Closed-form bounds for tetraphenylene in the Hubbard model

The molecule is C₂₄H₁₆, with the SMILES C1=CC=C2C(=C1)C1=CC=CC=C1C1=CC=CC=C1C1=CC=CC=C21. Its 24 carbons, numbered in that order, have one π orbital each, and the 28 bonds are 1–2–3–4–5–6, 7–8–…–24, 1–6, 4–24, 5–7, 7–12, 13–18 and 19–24. The Hamiltonian is H = −t Σ hᵢⱼ + U Σ nᵢ↑nᵢ↓, where hᵢⱼ = Σσ (c†ᵢσ cⱼσ + h.c.) hops along a bond. Here t = 1 and U = 6, so energies are in units of t.

We bracket E₀, the lowest energy of this finite lattice model with 24 π electrons, from the bond graph and its spectrum. Working figures are rounded, while bounds come from interval arithmetic.

Bounds are rounded outwards (lower ones down, upper ones up), and working figures to the nearest. Gaps and percentages come from the printed bounds.

The graph is bipartite, with the 12 atoms 1, 3, 5, 8, 10, 12, 14, 16, 18, 20, 22 and 24 on one sublattice and 12 on the other, so by Lieb's theorem the ground state has spin 0. Its adjacency matrix A has no zero eigenvalues, and the eigenvalues are ±x, where y = x² solves y¹² − 28y¹¹ + 338y¹⁰ − … + 225 = 0. So x = 2.53209, 2.15664 (twice), 1.80194, 1.34730, 1.31381 (twice), 1.24698, 0.87939, 0.78917 (twice) and 0.44504. Dropping the repulsion gives E₀ ≥ −2Σx ≥ −33.544.

Langer and Mattis's bound splits H − 36 by spin, into two copies of Tσ + 1.5Σsᵢ(nᵢσ − ½), where Tσ is one spin's hopping and sᵢ = 2nᵢ,−σ − 1 = ±1 is conserved. With s the diagonal matrix of those signs, each is at least −½tr√(A² + 2.25 − 1.5(As + sA)). Changing sign on one sublattice reverses only the last term, so by concavity it can be dropped:
E₀ ≥ 36 − tr√(A² + 2.25) ≈ 36 − 2(2.9430 + 2×2.6270 + 2.3446 + 2.0162 + 2×1.9940 + 1.9506 + 1.7388 + 2×1.6949 + 1.5646) = −14.3792, and the certified bound is E₀ ≥ −14.380.

Counting closed walks avoids the eigenvalues. From tr A² = 56, Jensen's inequality gives E₀ ≥ 36 − 24√(7/3 + 2.25) ≥ −15.381. The graph has 28 bonds, 40 two-bond paths, 60 three-bond paths, eight three-armed stars and four 6-cycles, so tr A⁴ = 2×28 + 4×40 = 216 and tr A⁶ = 2×28 + 12×40 + 6×60 + 12×8 + 12×4 = 1040. The Gauss rule with these moments of y = x² has nodes at the roots of 32y² − 201y + 181, 1.0895 and 5.1918, with weights 16.7229 and 7.2771. It can only overestimate √(y + 2.25), whose fourth derivative is negative, so E₀ ≥ −14.412, which recovers 97% of the 1.001 that Jensen lost.

For upper bounds, let the two spins fill the negative levels of −A with opposite staggered potentials ±Δ. At Δ = 2.6, with ω = √(x² + Δ²), each eigenvalue ±x contributes −x²/ω to the hopping energy and Δ/ω to the total staggered moment.

x | eigenvalues | ω | x²/ω | Δ/ω
2.53209 | 2 | 3.62925 | 1.76661 | 0.71640
2.15664 | 4 | 3.37803 | 1.37687 | 0.76968
1.80194 | 2 | 3.16338 | 1.02643 | 0.82191
1.34730 | 2 | 2.92835 | 0.61988 | 0.88787
1.31381 | 4 | 2.91309 | 0.59253 | 0.89252
1.24698 | 2 | 2.88357 | 0.53925 | 0.90166
0.87939 | 2 | 2.74469 | 0.28175 | 0.94728
0.78917 | 4 | 2.71713 | 0.22921 | 0.95689
0.44504 | 2 | 2.63781 | 0.07509 | 0.98567

The hopping energy is −17.41246, and the moment per atom is m = 0.874914. Each atom's double occupancy is (1 − mᵢ²)/4, and uneven moments only lower the total, so this spin-density wave's repulsion is at most 36(1 − m²) ≈ 8.44292, and E₀ ≤ −8.969. A self-consistent unrestricted determinant reaches −8.984, with |n↑ − n↓| = 0.89 (1, 2, 3, 6, 8, 9, 10, 11, 14, 15, 16, 17, 20, 21, 22, 23) and 0.85 (4, 5, 7, 12, 13, 18, 19, 24) on the atoms in brackets.

A product of singlets puts the six-electron ground state on the hexagons {1, 2, 3, 4, 5, 6}, {7, 8, 9, 10, 11, 12}, {13, 14, 15, 16, 17, 18} and {19, 20, 21, 22, 23, 24} (at most −2.6485 each). The other four bonds average to zero, so E₀ ≤ −10.593.

With the product of singlets, −14.380 ≤ E₀ ≤ −10.593, a gap of 36% of that state's binding energy from separate atoms. Redoing the closed-form constructions at other U, with Δ retuned (to 0, the free determinant, for U ≤ 2), gives:

U | E₀ ≥ | ≤ spin-density wave | ≤ product of singlets | gap to the best of these
0.5 | −30.713 | −30.543 | −29.100 | 0.56%
1 | −28.206 | −27.543 | −26.404 | 2.4%
2 | −24.041 | −21.543 | −21.637 | 11%
4 | −18.181 | −12.881 | −14.674 | 24%
8 | −11.779 | −6.841 | −8.192 | 44%
16 | −6.631 | −3.479 | −4.241 | 56%